Anticommuting sets for the transverse-field Ising model on an infinite decorated chain of three sites per cell

Each site has a spin ½ with Pauli matrices X, Y, Z, and a string is a product of these. H is the sum of h over all shifts of the site numbers by multiples of 3. Enclose the ground-state energy per cell, e₀, for
  (a) h = −Z₁Z₂ − 4Z₁Z₃ − 4Z₁Z₅ − Z₂Z₅ − 2Z₂Z₆ − 3X₁ − 5X₂ − X₃
  (b) h = 2Z₁Z₂ − 3Z₁Z₃ − Z₁Z₅ − Z₂Z₅ − 3Z₂Z₆ − X₁ − 5X₂ − X₃
  (c) h = −2Z₁Z₂ − 2Z₁Z₃ − 2Z₁Z₅ − 2Z₂Z₅ − 2Z₂Z₆ − 5X₁ − 5X₂ − 5X₃

Bounds are rounded outwards (lower ones down, upper ones up). Percentages come from the rounded numbers as printed.

(a) Giving each term its own lowest eigenvalue, e₀ ≥ −21. After averaging the state over shifts, a string and its shifts have the same mean. These terms anticommute:
  Z₁Z₂ with X₁, X₂
  Z₁Z₃ with X₁, X₃
  Z₁Z₅ with X₁, X₅
  Z₂Z₅ with X₂, X₅
  Z₂Z₆ with X₂, X₆
A sum Σ aP of mutually anticommuting strings squares to Σ a², so it is at least −√(Σ a²). Splitting the terms into such groups,
  −3X₁ − 4Z₁Z₃ ≥ −√(9 + 16) = −5
  −5X₅ − 4Z₁Z₅ ≥ −√(25 + 16) = −√41
  −X₆ − 2Z₂Z₆ ≥ −√(1 + 4) = −√5
  −Z₁Z₂ − Z₂Z₅ ≥ −2 (term by term)
and e₀ ≥ −7 − √5 − √41 ≥ −15.6392.

Putting a = ⟨P⟩ gives Σ⟨P⟩² ≤ 1 on any such set. These inequalities can be added with weights, even where the sets overlap. The weighted sets
  2 × {Z₁Z₂, X₁}
  5 × {Z₁Z₃, X₁}
  3 × {Z₁Z₃, X₃}
  1 × {Z₁Z₅, X₁}
  7 × {Z₁Z₅, X₅}
  2 × {Z₂Z₅, X₂}
  4 × {Z₂Z₆, X₂}
add up to 2⟨Z₁Z₂⟩² + 8⟨Z₁Z₃⟩² + 8⟨Z₁Z₅⟩² + 2⟨Z₂Z₅⟩² + 4⟨Z₂Z₆⟩² + 8⟨X₁⟩² + 13⟨X₂⟩² + 3⟨X₃⟩² ≤ 24. By Cauchy–Schwarz, with each squared coupling divided by its coefficient in that sum,
  ⟨h⟩² ≤ 24·(1/2 + 16/8 + 16/8 + 1/2 + 4/4 + 9/8 + 25/13 + 1/3) = 2927/13,
so e₀ ≥ −15.0052.

For an upper bound, take these blocks side by side (unnormalized, with Z = 1 on ↑), repeated every three sites:
  5|↑⟩ + |↓⟩ on site 1, with ⟨X₁⟩ = 5/13, ⟨Z₁⟩ = 12/13
  4|↑⟩ + |↓⟩ on site 2, with ⟨X₂⟩ = 8/17, ⟨Z₂⟩ = 15/17
  7|↑⟩ + |↓⟩ on site 3, with ⟨X₃⟩ = 7/25, ⟨Z₃⟩ = 24/25
A term's mean is the product of its parts' means in the blocks. This gives ⟨h⟩ = −(12/13)·(15/17) − 4·(12/13)·(24/25) − 4·(12/13)·(15/17) − (15/17)·(15/17) − 2·(15/17)·(24/25) − 3·(5/13) − 5·(8/17) − 7/25 ≤ −13.8764.

Hence −15.0052 ≤ e₀ ≤ −13.8764, a gap of 8.1% of the trial energy's depth below the spectrum's mean (at 0). A ring of 12 sites gives −13.961 (uncertified).

(b) Term by term, e₀ ≥ −17. Grouping the terms,
  −X₁ + 2Z₁Z₂ ≥ −√(1 + 4) = −√5
  −5X₂ − 3Z₂Z₆ ≥ −√(25 + 9) = −√34
  −X₃ − 3Z₁Z₃ ≥ −√(1 + 9) = −√10
  −Z₁Z₅ − Z₂Z₅ ≥ −2 (term by term)
and e₀ ≥ −2 − √5 − √10 − √34 ≥ −13.2293.

The weighted sets
  4 × {Z₁Z₂, X₂}
  3 × {Z₁Z₃, X₁}
  3 × {Z₁Z₃, X₃}
  2 × {Z₁Z₅, X₅}
  2 × {Z₂Z₅, X₂}
  6 × {Z₂Z₆, X₂}
add up to 4⟨Z₁Z₂⟩² + 6⟨Z₁Z₃⟩² + 2⟨Z₁Z₅⟩² + 2⟨Z₂Z₅⟩² + 6⟨Z₂Z₆⟩² + 3⟨X₁⟩² + 14⟨X₂⟩² + 3⟨X₃⟩² ≤ 20. By Cauchy–Schwarz,
  ⟨h⟩² ≤ 20·(4/4 + 9/6 + 1/2 + 1/2 + 9/6 + 1/3 + 25/14 + 1/3) = 3130/21,
so e₀ ≥ −12.2086.

For an upper bound, start from the state with X₁ = X₂ = X₃ = 1, repeated every three sites. With c = cos θ and s = sin θ, U = exp(iθG/2) has U†PU = cP + i·sPG if P anticommutes with G. Apply U, with all its repeats, in turn for
  G = Y₁Z₃, c₁ = 3/5, s₁ = 4/5
  G = Y₂Z₆, c₂ = 15/17, s₂ = 8/17
  G = Z₁Y₂, c₃ = 40/41, s₃ = −9/41
Only products of the fixed strings have nonzero means in the starting state, so ⟨Z₁Z₂⟩ = c₂s₃ = −135/697, ⟨Z₁Z₃⟩ = s₁ = 4/5, ⟨Z₁Z₅⟩ = 0, ⟨Z₂Z₅⟩ = s₁c₂s₂c₃s₃ = −34560/485809, ⟨Z₂Z₆⟩ = s₂c₃ = 320/697, ⟨X₁⟩ = c₁c₃ = 24/41, ⟨X₂⟩ = c₂c₃ = 600/697, ⟨X₃⟩ = c₁c₂ = 9/17. This gives ⟨h⟩ = 2·(−135/697) − 3·(4/5) + 34560/485809 − 3·(320/697) − 24/41 − 5·(600/697) − 9/17 ≤ −9.5125.

Hence −12.2086 ≤ e₀ ≤ −9.5125, a gap of 28% of the trial energy's depth below the spectrum's mean (at 0). A ring of 12 sites gives −10.517.

(c) Term by term, e₀ ≥ −25. Grouping the terms,
  −5X₁ − 2Z₁Z₂ ≥ −√(25 + 4) = −√29
  −5X₂ − 2Z₂Z₅ ≥ −√(25 + 4) = −√29
  −5X₃ − 2Z₁Z₃ ≥ −√(25 + 4) = −√29
  −2Z₁Z₅ − 2Z₂Z₆ ≥ −4 (term by term)
and e₀ ≥ −4 − 3√29 ≥ −20.1555.

The weighted sets
  3 × {Z₁Z₂, X₁}
  3 × {Z₁Z₃, X₃}
  2 × {Z₁Z₅, X₁}
  1 × {Z₁Z₅, X₅}
  3 × {Z₂Z₅, X₂}
  1 × {Z₂Z₆, X₂}
  2 × {Z₂Z₆, X₆}
add up to 3⟨Z₁Z₂⟩² + 3⟨Z₁Z₃⟩² + 3⟨Z₁Z₅⟩² + 3⟨Z₂Z₅⟩² + 3⟨Z₂Z₆⟩² + 5⟨X₁⟩² + 5⟨X₂⟩² + 5⟨X₃⟩² ≤ 15. By Cauchy–Schwarz,
  ⟨h⟩² ≤ 15·(4/3 + 4/3 + 4/3 + 4/3 + 4/3 + 25/5 + 25/5 + 25/5) = 325,
so e₀ ≥ −5√13 ≥ −18.0278.

For an upper bound, take the state, repeated every three sites:
  |↑↑↑⟩ + 2|↑↑↓⟩ + |↑↓↑⟩ + 2|↑↓↓⟩ + |↓↑↑⟩ + 3|↓↑↓⟩ + 2|↓↓↑⟩ + 5|↓↓↓⟩ on sites 1, 3 and 5, with ⟨X₁⟩ = 38/49, ⟨Z₁⟩ = −29/49, ⟨X₃⟩ = 44/49, ⟨Z₃⟩ = −19/49, ⟨X₅⟩ = 34/49, ⟨Z₅⟩ = −5/7, ⟨Z₁Z₃⟩ = 19/49, ⟨Z₁Z₅⟩ = 23/49
This gives ⟨h⟩ = −2·(−29/49)·(−5/7) − 2·(19/49) − 2·(23/49) − 2·(−5/7)·(−5/7) − 2·(−5/7)·(−19/49) − 5·(38/49) − 5·(34/49) − 5·(44/49) = −5478/343 ≤ −15.9708.

Hence −18.0278 ≤ e₀ ≤ −15.9708, a gap of 13% of the trial energy's depth below the spectrum's mean (at 0). A ring of 12 sites gives −16.400.